Boundary terms in a cluster bound for the Hubbard model on the stub chain at n = 2/3

Spin-½ electrons move on an infinite one-dimensional lattice with sites A, B and C in each cell. Each cell's bonds, with the far end's cell offset in brackets, are of two types:
  α (backbone): A–B, B–A(1)
  β (stubs): A–C
Coordination numbers are 3 for A, 2 for B, and 1 for C.

  H = −Σ_bonds t T_ij + Σ_sites U d_i,

with T_ij = Σ_σ (c†_iσ c_jσ + h.c.), n_i = n_i↑ + n_i↓ and d_i = n_i↑ n_i↓. Here t = 1 and U = 4. There are n = 2/3 electrons per site, or 2 per cell, and e is the ground-state energy per site.

Take the cluster A0 B0 A1 B1 C1 A2, with sites numbered 1 to 6 in that order. Sites are named by position, so B1 is site B of cell 1. Which equalities between the means of equivalent operators raise its lower bound on e most, once the weights of H's own terms are optimized?

Bounds are rounded outwards (lower ones down, upper ones up), and a tiny safety margin can shift even round values. Gaps and percentages come from the printed numbers.

Averaging a ground state over the lattice's symmetries keeps its energy and gives equivalent terms equal means. So if a cluster operator h has the same total coefficient, for each type of term, as one cell of H − μ Σ n_i, then 3e − 2μ = ⟨h⟩, which is at least the lowest level λ of h over all sectors of particle number and Sᶻ. Each bound has its own best μ, and a cluster's means refer to a mixture of the lowest states of h with the right density. The cluster has the bonds α 12 23 34 46, β 35. Equal weights give
  h = −0.5(T_12 + T_23 + T_34 + T_46) − T_35 + (4/3)(d_1 + d_3 + d_6) + 2(d_2 + d_4) + 4 d_5 − μ[(1/3)(n_1 + n_3 + n_6) + 0.5(n_2 + n_4) + n_5],
and e ≥ −0.91183 at μ ≈ 0.19. The largest sector has 400 states. Some of the means that should agree are (uncertified)
  d_1 0.023, d_3 0.156;
  T_12 1.066, T_23 0.817;
  n_1 0.668, n_3 0.902.
The optimized weights, at μ = 0.36, round to
  h = −0.34(T_12 + T_46)/2 − 1.66(T_23 + T_34)/2 − T_35 + 0.24(d_1 + d_6)/2 + 3.76 d_3 + 4(d_2 + d_4)/2 + 4 d_5 + 0.02(n_1 + n_6)/2 − 0.38 n_3 − 0.36(n_2 + n_4)/2 − 0.36 n_5.
With 0, 1, 2, … electrons the lowest levels are about 0.00, −1.87, −3.01, −3.16, −3.225, −3.224, −3.16, −2.85, −2.45, −0.83, 1.31, 5.09, 9.84. The proved minimum gives e ≥ [−3.22502 + 0.36 × 2]/3 ≥ −0.83501. A separate certificate, not shown, has less rounded coefficients, and its own minimum over all particle numbers gives −0.83494.

Upper bounds come from trial states. Uncorrelated sites, filled at random so as to minimize just the on-site terms, have energy 0. A Hartree–Fock state (local spins up to 0.30, hardly any net spin) gives e ≤ −0.67911. Matrix-product states of bond dimension 16, 40 and 100 give e ≤ −0.80564, −0.80639 and −0.80641. A gap is the distance from a lower bound to −0.80641, relative to the energy 0.80641 gained over the uncorrelated sites.

If operators F and G are equivalent in the lattice, a multiple of F − G may be added to h, and the best one forces ⟨F⟩ = ⟨G⟩. Below, operators are averaged over the permutations generated by (1 6)(2 4). We write S_i for the spin at i, P_ij = c†_i↑ c†_i↓ c_j↓ c_j↑ + h.c., X_ij = Σ_σ (c†_iσ c_jσ + h.c.) n_i,−σ and Y_ij = Σ_σ (c†_iσ c_jσ + h.c.)(n_i,−σ − n_j,−σ)². For the five types of operator whose means disagree most, among simple ones on up to three orbitals, imposing just the most violated relation gives
  X_23 − X_21, with mean 0.033: e ≥ −0.83387;
  X_12 − X_32, with mean 0.026: e ≥ −0.83467;
  S_2·S_3 − S_1·S_2, with mean 0.018: e ≥ −0.83473;
  P_23 − P_12, with mean 0.014: e ≥ −0.83344;
  X_13 − X_31, with mean 0.014: e ≥ −0.83475.
Each step below makes such trials and keeps the best, reoptimizing all coefficients. An arrow is a translation, and ~ another symmetry.
step | F | G | their sites | ⟨F⟩, ⟨G⟩ before | both after | lower bound | its rise as a share of the starting gap
1 | P_23 | P_12 | B0 A1 ~ A0 B0 | 0.057, 0.043 | 0.053 | −0.83344 | 5.3%
2 | X_13 | X_31 | A0 A1 ~ A1 A0 | 0.056, 0.037 | 0.043 | −0.83306 | 1.3%
3 | Y_12 | Y_23 | A0 B0 ~ B0 A1 | 0.482, 0.450 | 0.454 | −0.83274 | 1.1%
4 | n_1 T_23 | n_3 T_12 | A0 B0 A1 ~ A1 A0 B0 | 0.717, 0.711 | 0.714 | −0.83269 | 0.2%
5 | X_23 | X_21 | B0 A1 ~ B0 A0 | 0.199, 0.193 | 0.196 | −0.83255 | 0.5%
6 | n_2 n_3 | n_1 n_2 | B0 A1 ~ A0 B0 | 0.400, 0.396 | 0.400 | −0.83248 | 0.2%

At step 5 the largest mismatch, 0.006 between R_123 and R_312 (with R_kij = c†_k↑ c†_k↓ (c_i↓ c_j↑ + c_j↓ c_i↑) + h.c.), would have gained 0.00004, against 0.00014 for the one kept.

Optimizing the weights of H's terms imposes 3 relations and gives −0.83494. Whole families, with S_ij = ½ c†_i σ c_j + h.c. (σ being the Pauli matrices), add to that:
family | more relations | lower bound | share of that gap closed
+ P_ij | 1 | −0.83344 | 5.3%
+ X_ij | 3 | −0.83346 | 5.2%
+ n_i d_j | 3 | −0.83376 | 4.1%
+ S_i·S_j | 1 | −0.83473 | 0.7%
+ n_k T_ij | 1 | −0.83478 | 0.6%
+ S_k·S_ij | 1 | −0.83479 | 0.5%
+ d_i d_j | 1 | −0.83480 | 0.5%
+ R_kij | 1 | −0.83484 | 0.4%
+ d_k S_i·S_j | 1 | −0.83487 | 0.2%
+ n_k S_i·S_j | 1 | −0.83488 | 0.2%
+ d_k T_ij | 1 | −0.83490 | 0.1%
+ the families on up to two orbitals together | 11 | −0.83254 | 8.4%
+ the families on up to three orbitals together | 17 | −0.83212 | 10%
The first eight families' largest mismatches at the optimized weights are P_23 0.057 against P_12 0.043; X_23 0.208 against X_21 0.175; n_1 d_2 0.013 against n_3 d_2 0.008; S_2·S_3 −0.122 against S_1·S_2 −0.140; n_1 T_23 0.714 against n_3 T_12 0.702; S_3·S_12 −0.046 against S_1·S_23 −0.057; d_1 d_2 0.001 against d_2 d_3 0.0002; R_123 0.046 against R_312 0.036.
The families Y_ij and n_i n_j, with two relations in all, gain next to nothing alone and have no row. The last row took 0.5 s from a warm start, and the six chosen relations reach 87% of its gain over their starting point.

The gap 0.02571 of the best bound splits among the terms of H by the difference of their uncertified means:
term | coefficient per site | mean in the bound | in the best trial state | part of the gap
d_i on A | 4/3 | 0.08079 | 0.08137 | 0.0008
d_i on B | 4/3 | 0.03112 | 0.02867 | −0.0033
d_i on C | 4/3 | 0.01601 | 0.01886 | 0.0038
T_ij on α bonds | −2/3 | 0.92969 | 0.89542 | 0.0228
T_ij on β bonds | −1/3 | 1.14867 | 1.14398 | 0.0016

Result: −0.83212 ≤ e ≤ −0.80641, a gap of 3.2%. The lower bound comes from adding the families on up to three orbitals together, by a separate certificate that is not shown. The best mean-field energy found, −0.67911, is too high by 0.12730 to 0.15301.